Delsarte–Yudin and Cohn–Woo three-point bounds for 14 axes on ℝP⁴ with the Coulomb repulsion 1/r

N = 14 undirected axes in ℝ⁵ act as classical particles. Two at an angle θ have the distance r = sin θ. The energy E sums 1/r over all 91 pairs, and E₀ is its minimum.

Bounds are rounded outwards (lower ones down, upper ones up). The percentages that pairs and triples leave or close come from the printed bounds, and shares of the slack are rounded so that they add up.

With t = cos²θ, a pair has f(t) = 1/(1 − t)^(1/2). The zonal polynomials of ℝP⁴ are P₁ = (5t − 1)/4, P₂ = (21t² − 14t + 1)/8, P₃ = (429t³ − 495t² + 135t − 5)/64, P₄ = (2431t⁴ − 4004t³ + 2002t² − 308t + 7)/128, … By the addition theorem, each structure factor S_k = 1 + (1/7) Σ_pairs P_k(t) is a sum of squares. For h = Σ c_k P_k,
E = 98 c₀ − 7 h(1) + Σ_pairs (f − h) + 7 Σ_(k≥1) c_k S_k,
so E₀ ≥ 98 c₀ − 7 h(1) if h ≤ f and c₁, c₂, … ≥ 0.

Where should h touch f? The uniform moments are ⟨t^j⟩ = 1/5, 3/35, … If S₁ to S_m vanished, a particle's 13 partners would have Σ t^j = 14⟨t^j⟩ − 1 = 9/5, 1/5, … up to j = m. Rule m, the Gauss or Radau quadrature for these sums, puts w partners at each root t of a polynomial. As f's derivatives are nonnegative, its Hermite interpolant there is an h ≤ f. Each has c_k ≥ 0, and proves E₀ ≥ 7 Σ w f. The last column is the rule's own 1 + Σ w P_(m+1)(t), which no real configuration can make negative. All entries are calculated from the unrounded t and w.
m | polynomial | t (w) | f(t) | lower bound | S_(m+1)
1 | 65t − 9 | 0.138 (13) | 1.077 | 98.040 | 0.13
At m = 2 the rule needs w = −3.2 at t = 0. Rule 1 has S₃ = 2.1, S₄ = 0.29, S₅ = 1.2, S₆ = 1.2, S₇ = 0.65, and nothing negative up to k = 12, so by duality those degrees add nothing.

The tangent at t = 0.15 is, to 5 decimals,
h = 1.08465 + 0.63803(t − 0.15)
= 0.98895 + 0.63803t
= 1.11655 + 0.51042 P₁.
Here f − h = (t − 0.15)² f⁽²⁾(ξ)/2 ≥ 0, h(1) = 1.627 and E₀ ≥ 98.03.

Rule 1 needs equiangular axes with Σ_z (x·z)(z·y) = (14/5) x·y. Among the 12 triangles on a pair, positive minus negative products of cosines would number (4/5)/√t = 2.1499, so 7.075 would be positive, which isn't an integer. About one particle, each of its partners would see others at azimuthal cosines 0.271 (×7.075), −0.593 (×4.925), so (from the unrounded values) their structure factors on S³ would start 0, 0, 0.23, 0.07, 2.85, 1.6, −0.46, first negative at k = 7.

For three distinct particles x, y, z let u = x·y, v = x·z, p = y·z − uv and q = (1 − u²)(1 − v²). The zonal polynomials of the azimuths about x become Q₀ = 1, Q₁ = p, Q₂ = (4p² − q)/3, Q₃ = 2p³ − pq, Q₄ = (16p⁴ − 12p²q + q²)/5, Q₅ = (16p⁵ − 16p³q + 3pq²)/3, … Averaged over triples, for i, j of the parity of k, M_k[i, j] = 12⟨u^i v^j Q_k⟩ + ⟨u^(i+j) (1 − u²)^k⟩ is positive semidefinite, by the same addition theorem, and the Gram determinant requires q ≥ p². A semidefinite program adds this up to total degree D, and interval arithmetic verifies its bound.
D | moments | nearest shells t (w) with w > 0.06, uncertified | lower bound | seconds
8 | 14 | 0.14 (13) | no gain | 0.1
12 | 33 | 0.14 (13) | no gain | 0.5
16 | 63 | 0.0004 (0.9), 0.15 (12.1) | 98.1034 | 1.9
20 | 107 | 0.002 (0.9), 0.15 (12.1) | 98.1037 | 4.2

The best of 1000 numerical descents has, numerically, 2 kinds of site (12 + 2). Its pairs lie at t = 0 (×1), 0.063 (×12), 0.090 (×12), 0.111 (×12), 0.135 (×6), 0.158 (×24), 0.202 (×24), where f = 1.000, 1.033, 1.048, 1.061, 1.075, 1.090, 1.120 (at the unrounded t). Its verified energy gives 98.1037 ≤ E₀ ≤ 98.1851. Random positions average 107.207, so the correlation energy (the amount that the upper bound saves) is 9.022. Pairs alone leave 1.6% of the correlation energy. Triples close 0% of that at D = 8, 0% at D = 12, 43.7% at D = 16 and 43.9% at D = 20, leaving 0.90%.

At D = 16 the gain over pairs (uncertified) falls to 59% without M₁ and 91% without M₂. It stays above 95% without any one of q ≥ p², M₀, M₃, M₄ and M₅. These tests don't cover the other constraints. At D = 20, S₁ to S₃ are 0, 0.18, 2.0 in the relaxed optimum (where 0 means under 10⁻⁴) and 0.0054, 0.21, 1.9 in the trial. On the trial, the certificate's slack comes from penalized triangles (31%), M₂ (23%), M₁ (23%), M₇ (14%), M₃ (9%) and smaller terms (under 1%). No pair's slack can exceed the gap, so interval bounds on it show that a ground state has every r ≥ 0.23.